Heisenberg network of five spins with a mode that stretches one bond and shortens another

With Pauli matrices X, Y, Z, and no cut-off on the quanta, whose energy is the unit,
H = h + a†a + gV(a + a†), g = 0.5,
h = X₁ + X₂ + X₃ + X₄ + X₅ + 0.5(X₁X₂ + Y₁Y₂ + Z₁Z₂ + X₁X₄ + Y₁Y₄ + Z₁Z₄ + X₂X₃ + Y₂Y₃ + Z₂Z₃ + X₂X₅ + Y₂Y₅ + Z₂Z₅ + X₃X₄ + Y₃Y₄ + Z₃Z₄ + X₃X₅ + Y₃Y₅ + Z₃Z₅ + X₄X₅ + Y₄Y₅ + Z₄Z₅),
V = X₂X₅ + Y₂Y₅ + Z₂Z₅ − X₄X₅ − Y₄Y₅ − Z₄Z₅.
Enclose the lowest energy E.

Bounds, which may include a small safety margin, are rounded outwards (lower ones down, upper ones up). Gaps come from the printed numbers.

h has the lowest level −5.500. With |A|² = A†A, dropping |a + gV|² leaves h − 0.25V² ≥ −8.404, where
V² = 6 − 2(X₂X₄ + Y₂Y₄ + Z₂Z₄ + X₂X₅ + Y₂Y₅ + Z₂Z₅ + X₄X₅ + Y₄Y₅ + Z₄Z₅).
The bound ignores the commutators
C = [h, V] = −i(X₁Y₂Z₅ − X₁Z₂Y₅ − Y₁X₂Z₅ + Y₁Z₂X₅ + Z₁X₂Y₅ − Z₁Y₂X₅ − X₁Y₄Z₅ + X₁Z₄Y₅ + Y₁X₄Z₅ − Y₁Z₄X₅ − Z₁X₄Y₅ + Z₁Y₄X₅) − 2i(X₂Y₄Z₅ − X₂Z₄Y₅ − Y₂X₄Z₅ + Y₂Z₄X₅ + Z₂X₄Y₅ − Z₂Y₄X₅),
D = [V, C] = −4(X₁X₂ + Y₁Y₂ + Z₁Z₂ + X₁X₄ + Y₁Y₄ + Z₁Z₄) + 8(X₁X₅ + Y₁Y₅ + Z₁Z₅ − X₂X₅ − Y₂Y₅ − Z₂Z₅ − X₄X₅ − Y₄Y₅ − Z₄Z₅) + 16(X₂X₄ + Y₂Y₄ + Z₂Z₄) + 2(X₁X₂Y₄Y₅ + X₁X₂Z₄Z₅ + X₁Y₂X₄Y₅ + X₁Z₂X₄Z₅ + Y₁X₂Y₄X₅ + Y₁Y₂X₄X₅ + Y₁Y₂Z₄Z₅ + Y₁Z₂Y₄Z₅ + Z₁X₂Z₄X₅ + Z₁Y₂Z₄Y₅ + Z₁Z₂X₄X₅ + Z₁Z₂Y₄Y₅) − 4(X₁Y₂Y₄X₅ + X₁Z₂Z₄X₅ + Y₁X₂X₄Y₅ + Y₁Z₂Z₄Y₅ + Z₁X₂X₄Z₅ + Z₁Y₂Y₄Z₅),
C†C = 36 − 10(X₁X₂ + Y₁Y₂ + Z₁Z₂ + X₁X₄ + Y₁Y₄ + Z₁Z₄ + X₂X₅ + Y₂Y₅ + Z₂Z₅ + X₄X₅ + Y₄Y₅ + Z₄Z₅) − 4(X₁X₅ + Y₁Y₅ + Z₁Z₅) − 12(X₂X₄ + Y₂Y₄ + Z₂Z₄) + 20(X₁X₂X₄X₅ + Y₁Y₂Y₄Y₅ + Z₁Z₂Z₄Z₅) + 6(X₁X₂Y₄Y₅ + X₁X₂Z₄Z₅ + X₁Y₂X₄Y₅ + X₁Z₂X₄Z₅ + Y₁X₂Y₄X₅ + Y₁Y₂X₄X₅ + Y₁Y₂Z₄Z₅ + Y₁Z₂Y₄Z₅ + Z₁X₂Z₄X₅ + Z₁Y₂Z₄Y₅ + Z₁Z₂X₄X₅ + Z₁Z₂Y₄Y₅) + 8(X₁Y₂Y₄X₅ + X₁Z₂Z₄X₅ + Y₁X₂X₄Y₅ + Y₁Z₂Z₄Y₅ + Z₁X₂X₄Z₅ + Z₁Y₂Y₄Z₅).

Eigenstates have ⟨[H, Va]⟩ = ⟨(C − V)a − gV²⟩ = 0. Adding cg times this and its adjoint turns the square into |a + g(1 − c)V − gcC|², and leaves h − g²[(1 + c²)V² − c(1 − c)D + c²C†C]. Its lowest level, a lower bound on E for any c, is at least −7.839 at c = 0.03, −7.538 at 0.05, −7.213 at 0.1, −8.538 at 0.15 and −10.102 at 0.2 (near the best of eleven values tried, 10 ms in all). For c = 0.1 the operator is
h − 0.2525V² + 0.0225D − 0.0025C†C = −1.605 + X₁ + X₂ + X₃ + X₄ + X₅ + 0.435(X₁X₂ + Y₁Y₂ + Z₁Z₂ + X₁X₄ + Y₁Y₄ + Z₁Z₄) + 0.19(X₁X₅ + Y₁Y₅ + Z₁Z₅) + 0.5(X₂X₃ + Y₂Y₃ + Z₂Z₃ + X₃X₄ + Y₃Y₄ + Z₃Z₄ + X₃X₅ + Y₃Y₅ + Z₃Z₅) + 0.895(X₂X₄ + Y₂Y₄ + Z₂Z₄) + 0.85(X₂X₅ + Y₂Y₅ + Z₂Z₅ + X₄X₅ + Y₄Y₅ + Z₄Z₅) − 0.05(X₁X₂X₄X₅ + Y₁Y₂Y₄Y₅ + Z₁Z₂Z₄Z₅) + 0.03(X₁X₂Y₄Y₅ + X₁X₂Z₄Z₅ + X₁Y₂X₄Y₅ + X₁Z₂X₄Z₅ + Y₁X₂Y₄X₅ + Y₁Y₂X₄X₅ + Y₁Y₂Z₄Z₅ + Y₁Z₂Y₄Z₅ + Z₁X₂Z₄X₅ + Z₁Y₂Z₄Y₅ + Z₁Z₂X₄X₅ + Z₁Z₂Y₄Y₅) − 0.11(X₁Y₂Y₄X₅ + X₁Z₂Z₄X₅ + Y₁X₂X₄Y₅ + Y₁Z₂Z₄Y₅ + Z₁X₂X₄Z₅ + Z₁Y₂Y₄Z₅).

The adiabatic bound works with the coordinate q = (a + a†)/2 instead. The zero-point energy of an oscillator of frequency κ gives a†a ≥ (1 − κ²)q² − (1 − κ)/2, and what is left can be minimized at each q. The lowest level of h + qV is concave in q, so it lies above its chords, and its slope is at most 3.5 in size. At q = 0, ±0.25, …, ±2 it is at least −5.501, −5.692, −6.186, −6.849, −7.594, −8.381, −9.193, −10.02, −10.856. With κ = 0.1 the worst piece is −4.231 − 3.308q + 0.99q² − 0.45, at q ≈ 1.671, so E ≥ −7.445. A finer and wider grid gives −7.443 at κ = 0.1, and a coherent state at q = 1.6875 gives E ≤ −6.964.

Ritz gives −6.058 with 1 quantum, −6.364 with 2, −6.776 with 4, −6.9920 with 8 and −7.0010206 with 16. From below, E ≥ x if every 32×32 pivot Fₙ = h + n − x − (n + 1)g²VFₙ₊₁⁻¹V is positive, where a completed square shows Fₙ ≥ n/2 for large n. With that and Ritz at 33 quanta, E is in [−7.0010208, −7.0010207] (70 ms). Relative to the shift from h's level (≈ 1.50) the gaps are 94% (square), 14% (commutator) and 29% (adiabatic).

uncertified means | h | V² | D | C†C
lowest level at c = 0 | −5.43 | 11.90 | 84.75 | 161.46
at c = 0.1 | −2.06 | 12.00 | −77.96 | 146.91
Ritz state, with ⟨a†a⟩ ≈ 2.5 | −4.30 | 11.89 | 25.78 | 135.21

As g varies, with the lower bounds on the left:
g | square | commutator (c) | adiabatic (κ) | E | coherent state
0.125 | −5.670 | −5.572 (0.15) | −5.554 (0.9) | [−5.540, −5.539] | −5.499
0.25 | −6.198 | −5.792 (0.15) | −5.746 (0.55) | [−5.680, −5.679] | −5.499
0.375 | −7.108 | −6.182 (0.15) | −6.307 (0.2) | [−6.044, −6.043] | −5.855
0.5 | −8.404 | −7.213 (0.1) | −7.443 (0.1) | [−7.002, −7.001] | −6.964
0.75 | −12.137 | −10.893 (0.03) | −11.067 (0.05) | [−10.580, −10.579] | −10.574
1 | −17.380 | −15.876 (0.02) | −16.277 (0) | [−15.778, −15.777] | −15.774